Three strictly correlated electrons in a dot of 14 squares

In the continuous plane, the density ρ is constant on unit squares, listed with their lowest corners: A (1,0) 0.2, B (2,0) 0.25, C (3,0) 0.15, D (0,1) 0.15, E (1,1) 0.6, F (2,1) 0.55, G (3,1) 0.2, H (1,2) 0.2, J (2,2) 0.25, K (3,2) 0.15, L (0,3) 0.05, M (1,3) 0.1, P (2,3) 0.1, Q (2,4) 0.05. Pairs at distance d repel with w = 1/d. V is the least mean repulsion of any plan, a joint distribution of the 3 positions with density ρ.

Bounds on V are rounded outwards (lower ones down, upper ones up). Gaps come from the printed numbers.

With ∫rρ = (6.5, 5.15) and ∫r²ρ = 28.00, the mean d² of a pair is at most (28.00 − 68.77/3) ≈ 5.08, which would need a fixed centre of mass. As w is falling and convex in d², V ≥ 1.331.

A plan on cell centres becomes a continuous one, with the same distances, when all particles slide together across their cells. This one gives V ≤ 1.723:
probability | cells | d² | repulsion, rounded
0.15 | AFH | 2, 4, 2 | 0.707 + 0.500 + 0.707 = 1.914
0.05 | AFP | 2, 10, 4 | 0.707 + 0.316 + 0.500 = 1.523
0.2 | BEJ | 2, 4, 2 | 0.707 + 0.500 + 0.707 = 1.914
0.05 | BEK | 2, 5, 5 | 0.707 + 0.447 + 0.447 = 1.601
0.05 | CEF | 5, 2, 1 | 0.447 + 0.707 + 1.000 = 2.154
0.05 | CEJ | 5, 5, 2 | 0.447 + 0.447 + 0.707 = 1.601
0.05 | CFH | 2, 8, 2 | 0.707 + 0.354 + 0.707 = 1.768
0.05 | DFG | 4, 9, 1 | 0.500 + 0.333 + 1.000 = 1.833
0.1 | DFK | 4, 10, 2 | 0.500 + 0.316 + 0.707 = 1.523
0.05 | EFP | 1, 5, 4 | 1.000 + 0.447 + 0.500 = 1.947
0.05 | EFQ | 1, 10, 9 | 1.000 + 0.316 + 0.333 = 1.649
0.05 | EGL | 4, 5, 13 | 0.500 + 0.447 + 0.277 = 1.224
0.1 | EGM | 4, 4, 8 | 0.500 + 0.500 + 0.354 = 1.354

For a lower bound, take any plan and round each coordinate up or down at random, independently and without bias, to a mesh of spacing h. That adds a variance of h²/6 on average, so if w″ ≤ κ the repulsion rises by at most κh²/6 for each pair and axis, or κh² in all. Lowering 1/d to (3c² − d²)/(2c³) for d < c makes κ = 2/c³. Whatever the plan, each cell's weight goes equally to its corners, giving node occupations m. So for any potential u on the nodes, the rounded plan costs at least the mesh bound, Σmu + min(repulsion − Σu), minimized over all their configurations. For h = 1 and c = 2.1, with an optimal u rounded:
y = 0, x = 1, 2, 3, 4: m = 0.05, 0.1125, 0.1, 0.0375; u = 0.273, 0.39, 0.344, 0.156
y = 1, x = 0, 1, 2, 3, 4: m = 0.0375, 0.2375, 0.4, 0.2875, 0.0875; u = 0.236, 0.494, 0.676, 0.602, 0.344
y = 2, x = 0, 1, 2, 3, 4: m = 0.0375, 0.2375, 0.4, 0.2875, 0.0875; u = 0.241, 0.537, 0.722, 0.645, 0.353
y = 3, x = 0, 1, 2, 3, 4: m = 0.0125, 0.0875, 0.1625, 0.125, 0.0375; u = 0.134, 0.355, 0.475, 0.432, 0.242
y = 4, x = 0, 1, 2, 3: m = 0.0125, 0.0375, 0.0625, 0.0375; u = 0.019, 0.134, 0.208, 0.174
y = 5, x = 2, 3: m = 0.0125, 0.0125; u = 0.025, 0
Rounded down, Σmu is 1.5373 and the minimum is −0.1794, with particles at (2, 1), (2, 2) and (2, 5).

Finer meshes, with upper bounds from sliding plans across cells of side h (the best of which stands for V in gap/V), give
h | nodes | c | mesh bound | κh², rounded up | V ≥ | V ≤ | gap/V | time
1 | 25 | 2.1 | 1.357 | 0.216 | 1.141 | 1.723 | 37% | 0.04 s
1/2 | 77 | 1.8 | 1.462 | 0.086 | 1.376 | 1.585 | 13% | 0.1 s
1/3 | 157 | 1.7 | 1.491 | 0.046 | 1.445 | 1.565 | 7.7% | 0.6 s
1/4 | 265 | 1.6 | 1.511 | 0.031 | 1.480 | 1.559 | 5.1% | 2 s

Averages over the finest plan (uncertified):
one electron in | the others' centre | nearest neighbour
A, around (1.5, 0.5) | (2.4, 2.1) | 1.6
B, around (2.5, 0.5) | (2.1, 2.1) | 1.7
C, around (3.5, 0.5) | (1.7, 1.9) | 1.9
D, around (0.5, 1.5) | (2.7, 1.6) | 1.8
E, around (1.5, 1.5) | (2.6, 1.9) | 1.5
F, around (2.5, 1.5) | (1.9, 1.9) | 1.5
G, around (3.5, 1.5) | (1.6, 1.7) | 1.7
H, around (1.5, 2.5) | (2.6, 1.2) | 1.6
J, around (2.5, 2.5) | (2.0, 1.1) | 1.6
K, around (3.5, 2.5) | (1.8, 1.4) | 1.9
L, around (0.5, 3.5) | (2.4, 1.4) | 2.5
M, around (1.5, 3.5) | (2.3, 1.2) | 2.2
P, around (2.5, 3.5) | (2.0, 1.3) | 2.2
Q, around (2.5, 4.5) | (2.1, 1.4) | 3.0